Band minimum with Rashba spin–orbit coupling, in a rectangular lattice with plane group p2mg

A spin-½ particle in the infinite plane has H = p² + 0.8 p₁σy − 0.8 p₂σx + V, where p₁ and p₂ are the components of −i∇ along ∇x and across it (on the side of ∇y), and

V = C₁ + C₂ + C₃
C₁ = cos y
C₂ = sin x sin y
C₃ = cos 2x cos y

The coordinates are the phases bᵢ·r of the cell's reciprocal basis, so ∇² = ∂x² + 2∂y², with energies in units of ħ²b₁²/2m. Reciprocal vectors G = (h, j) have integer entries, and |G|² = h² + 2j². Bound its least energy E₁ over all Bloch vectors.

Bounds are rounded outwards (lower ones down, upper ones up), and squared distances are rounded up. Percentages come from the printed numbers.

Term by term V ≥ −(1×1 + 1×1 + 1×1) = −3, and subdividing the cell proves V ≥ v = −2.01. First bound E₀, the least energy of p² + V, whose eigenfunction is positive and so fully symmetric.

function | t = p² | mean square
f₁ = 1 | 0 | 1
f₂ = cos y | 2 | 1/2
f₃ = sin x sin y | 3 | 1/4
f₄ = cos 2x | 4 | 1/2
f₅ = cos 2x cos y | 6 | 1/4
f₆ = cos 2y | 8 | 1/2
f₇ = sin x sin 2y | 9 | 1/4
f₈ = cos 2x cos 2y | 12 | 1/4

C₁f₁ = f₂
C₂f₁ = f₃
C₃f₁ = f₅
Vf₁ = f₂ + f₃ + f₅
C₁f₂ = (1/2) f₁ + (1/2) f₆
C₂f₂ = (1/2) f₇
C₃f₂ = (1/2) f₄ + (1/2) f₈
Vf₂ = 0.5 f₁ + 0.5 f₄ + 0.5 f₆ + 0.5 f₇ + 0.5 f₈

Orthogonal to f₁ and f₂, p² + V ≥ t + v ≥ 3 − 2.01 = 0.99. So E = −0.45 is a lower bound if the Schur complement of p² + V − E on f₁ and f₂ is nonnegative. Each other function lowers that by at most the product of its couplings over t + v − E, which leaves [[a, b], [b, c]], with
a = 0.45 − 0.25/1.44 − 0.25/4.44 ≥ 0.22
c = 1.225 − 0.125/2.44 − 0.125/6.44 − 0.0625/7.44 − 0.0625/10.44 ≥ 1.1399
b = 0.5
As a > 0 and ac ≥ b², E₀ ≥ −0.45. From above, f₁ + u f₂ has energy (u + u²)/(1 + 0.5 u²), and u = −0.45 gives E₀ ≤ −0.224. More functions give −0.3408 ≤ E₀ ≤ −0.3407.

Without V the least energy is min [p² − 0.8 |p|] = −0.16, so E₁ ≥ −2.170. Multiplying the minimizing spinor plane wave by that eigenfunction gives E₁ ≤ E₀ − 0.16 ≤ −0.500. Completing squares, H = (p₁ + 0.4σy)² + (p₂ − 0.4σx)² − 0.32 + V. A gauge field, even a matrix one, can't bring the kinetic energy below that of the spinor's modulus, so this diamagnetic inequality gives E₁ ≥ E₀ − 0.32 ≥ −0.661. Or give a share s of p² to the spin terms and the rest to V, and add the two parts' least energies. These rows include the best of s = 0.1, 0.2, …, 0.9:

s | spin part ≥ | lattice part ≥ | E₁ ≥
0.3 | −0.534 | −0.453 | −0.987
0.5 | −0.320 | −0.572 | −0.892
0.7 | −0.229 | −0.769 | −0.998

V's symmetries, with the spin turned to match, and time reversal leave 1/4 of the zone, a quadrilateral with corners Γ = (0, 0), X = (1/2, 0), Y = (0, 1/2) and S = (1/2, 1/2). Keep 130 spinor waves, and use H ≥ p² − 0.8 |p| − 2.01 on the rest, with |p| ≥ |G| − max |k|, in a Schur complement at energy 0.8, to get a lower matrix. Cut the domain into cells, and let μ be the lower matrix's least eigenvalue at k, which is at most the lowest band there. For any point c, μ − |k − c|² is concave in k, so its least value at the corners bounds the whole cell. With rounded entries, eight triangles give E₁ ≥ −0.583:

corners | μ there | c | squared distance to c | least difference
Γ, Y, (1/4, 1/4) | −0.429, −0.465, −0.550 | (0.08, 0.27) | 0.153, 0.113, 0.030 | −0.582
Γ, (1/4, 0), (1/4, 1/4) | −0.429, −0.545, −0.550 | (0.25, 0.13) | 0.097, 0.034, 0.029 | −0.579
(1/4, 0), (3/8, 1/8), (1/4, 1/4) | −0.545, −0.559, −0.550 | (0.25, 0.13) | 0.034, 0.016, 0.029 | −0.579
(1/4, 0), X, (3/8, 1/8) | −0.545, −0.547, −0.559 | (0.38, 0.06) | 0.025, 0.022, 0.009 | −0.570
(1/4, 1/4), Y, S | −0.550, −0.465, −0.504 | (0.29, 0.37) | 0.031, 0.118, 0.078 | −0.583
(1/4, 1/4), (3/8, 1/8), (1/2, 1/4) | −0.550, −0.559, −0.531 | (0.34, 0.18) | 0.018, 0.008, 0.036 | −0.568
(1/4, 1/4), (1/2, 1/4), S | −0.550, −0.531, −0.504 | (0.34, 0.34) | 0.025, 0.042, 0.077 | −0.581
(3/8, 1/8), X, (1/2, 1/4) | −0.559, −0.547, −0.531 | (0.48, 0.11) | 0.012, 0.025, 0.040 | −0.572

Ritz's value at about (0.379, 0), found by the bisection below, gives E₁ ≤ −0.559991. The slack is the distance to the best upper bound, as a share of E₀ − E₁ ≈ 0.219. Now bisect the worst cell repeatedly, each half keeping its parent's bound if that is better. Here the corner values and distances aren't rounded.

method | E₁ ≥ | slack | time
diamagnetic | −0.661 | 46% | –
sharing, s = 0.5 | −0.892 | 152% | –
two triangles | −0.669 | 50% | 33 ms
eight triangles | −0.582 | 10% | 0.2 s
30 triangles | −0.5640 | 1.8% | 0.8 s
120 triangles | −0.560002 | 0.0050% | 3.0 s

So −0.560002 ≤ E₁ ≤ −0.559991. At Γ the band is at least −0.429, so the minimum isn't there. The spin terms gain between 1.36 and 1.38 times what they do without V. At other couplings:

spin–orbit terms times | E₀ − E₁ | without V | a near-best k
0.5 | [0.055, 0.056] | 0.040 | (0.20, 0)
1 | [0.219, 0.220] | 0.160 | (0.38, 0)
1.5 | [0.510, 0.511] | 0.360 | (0.39, 0.50)